The 0–0 Franck–Condon factor for ¹²⁰Sn¹⁹F → ¹²⁰Sn¹⁹F⁺

In the photoionization of ¹²⁰Sn¹⁹F, each electronic state has a vibrational Hamiltonian H = −B d²/dρ² + V on ρ = r/rₑ > 0, where r is the bond length and z = 1 − 1/ρ. In cm⁻¹, for the reduced mass 16.4 u, without rotation or electron spin:

¹²⁰Sn¹⁹F (²Π): rₑ = 1.943 Å, B = 0.2723, V = 323600z² − 422000z³ − 95000z⁴ − 1191000z⁵ + 12000000z⁶, fitted to CCSD(T)/def2-TZVPP energies from 1.75 to 2.31 Å.
¹²⁰Sn¹⁹F⁺ (¹Σ⁺): rₑ = 1.871 Å, B = 0.2936, V = 421900z² − 498000z³ − 261000z⁴ − 1843000z⁵ + 21000000z⁶, fitted to CCSD(T)/def2-TZVPP energies from 1.69 to 2.19 Å.

Outside those ranges each V is only made to keep a single well. These rounded numbers define the problem. Use energy bounds to enclose q, the squared overlap in r of the two exact ground states. All claims are about this model, not about experiment.

Bounds, including any figure marked "at least", are rounded outwards (lower ones down, upper ones up), with Eckart's ε − L and α rounded up, and β − L down. Percentages, ratios and ⟨V⟩ (as ε less the kinetic energy) come from the printed numbers, but ε − L for several functions does not.

If a trial state has energy ε, and L ≤ E₀ and ε < β ≤ E₁, then Eckart's inequality limits its angle α from the ground state: sin²α ≤ (ε − L)/(β − L), in radians. A better L is Temple's, ε − σ²/(β − ε), where σ² is the energy variance. Kratzer's potential D(z − η)² supplies a first L, and β, through its levels D(1 − η)²(1 − g/n²), with g = D/B and n = v + ½ + √(g + ¼).

For ¹²⁰Sn¹⁹F, V ≥ 240770(z − 0.0003)² − 0.09 (g = 884210) gives L = 255.6, and V ≥ 241000(z − 0.0008)² − 1 gives β = 764.5. The state ρ^1089 exp(−1087ρ) has kinetic energy 0.2723·1087²/2177 = 147.791 and ⟨V⟩ ≈ 148.434, so ε ≤ 296.225. Then sin²α ≤ 40.7/508.9, and α ≤ 0.287. Its energy variance is 106.5, so Temple's bound is L = 295.997, which gives sin²α ≤ 0.228/468.5 and α ≤ 0.0221. On a grid, uncertified, α = 0.0058.

For ¹²⁰Sn¹⁹F⁺, V ≥ 330000(z − 0.00026)² − 0.11 (g = 1124000) gives L = 310.8, and V ≥ 330000(z − 0.0007)² − 1 gives β = 929.5. The state ρ^1197.9 exp(−1196ρ) has kinetic energy 0.2936·1196²/2394.8 = 175.368 and ⟨V⟩ ≈ 175.918, so ε ≤ 351.286. Then sin²α ≤ 40.5/618.7, and α ≤ 0.259. Its energy variance is 111.7, so Temple's bound is L = 351.092, which gives sin²α ≤ 0.194/578.4 and α ≤ 0.0184. On a grid, uncertified, α = 0.0050.

In r the trial states decay as exp(−559.44416r) and exp(−639.23036r), and peak at 1.9466 and 1.8740 Å. With I(n, k) = Γ(n)/kⁿ their overlap is

I(2287.9, 1198.67452)/√(I(2179, 1118.88832)·I(2396.8, 1278.46072)) ≈ 0.66135 ≈ cos 0.84817.

Angles between states obey the triangle inequality, so with Temple's bounds the exact states are 0.84817 ± 0.0405 apart, and 0.397 ≤ q ≤ 0.478. The table's later rows mix in neighbouring powers of ρ, equally on both sides, and θ is the angle between the two trial states.

functions | L from | ε − L of ¹²⁰Sn¹⁹F | α of ¹²⁰Sn¹⁹F | ε − L of ¹²⁰Sn¹⁹F⁺ | α of ¹²⁰Sn¹⁹F⁺ | θ | q | width/0.438203 | time
1 | Kratzer | 40.7 | 0.287 | 40.5 | 0.259 | 0.8482 | [0.03, 0.92] | 203% | –
1 | Temple | 0.228 | 0.0221 | 0.194 | 0.0184 | 0.84817 | [0.397, 0.478] | 18% | 7 ms
3 | Temple | 0.227 | 0.0221 | 0.194 | 0.0184 | 0.84808 | [0.397, 0.478] | 18% | 9 ms
5 | Temple | 0.000123 | 0.000513 | 7.49×10⁻⁵ | 0.000360 | 0.8473759 | [0.4373, 0.4391] | 0.41% | 10 ms
7 | Temple | 1.30×10⁻⁶ | 5.27×10⁻⁵ | 9.45×10⁻⁷ | 4.05×10⁻⁵ | 0.84737047 | [0.43809, 0.43828] | 0.043% | 20 ms
9 | Temple | 5.72×10⁻⁸ | 1.11×10⁻⁵ | 1.78×10⁻⁸ | 5.55×10⁻⁶ | 0.84737029 | [0.438169, 0.438203] | 0.0078% | 30 ms

Three functions gain almost nothing over one. From 1 to 9 functions the sum of Temple's two gaps shrinks 5600000-fold, but that of the angles, which go as their square roots, only 2400-fold. In the last row ¹²⁰Sn¹⁹F contributes 67% of the total. Harmonic states exp(−a(r − rₑ)²/2), with a₁ = 288.759 and a₂ = 342.436 Å⁻² and centres 0.072 Å apart, would give q = [2√(a₁a₂)/(a₁ + a₂)]·exp(−0.072²a₁a₂/(a₁ + a₂)) ≈ 0.44231, too high by at least 0.0041. In the Franck–Condon approximation, at least 56.1% of the transitions leave ¹²⁰Sn¹⁹F⁺ vibrationally excited. The nine functions put the zero-point energies in [296.16492, 296.16493] and [351.23232, 351.23233], so it changes by an amount in [55.06739, 55.06741] cm⁻¹.

Gaps and ratios use the printed bounds unless stated. Intermediate decimals and uncertified values are each rounded from full precision.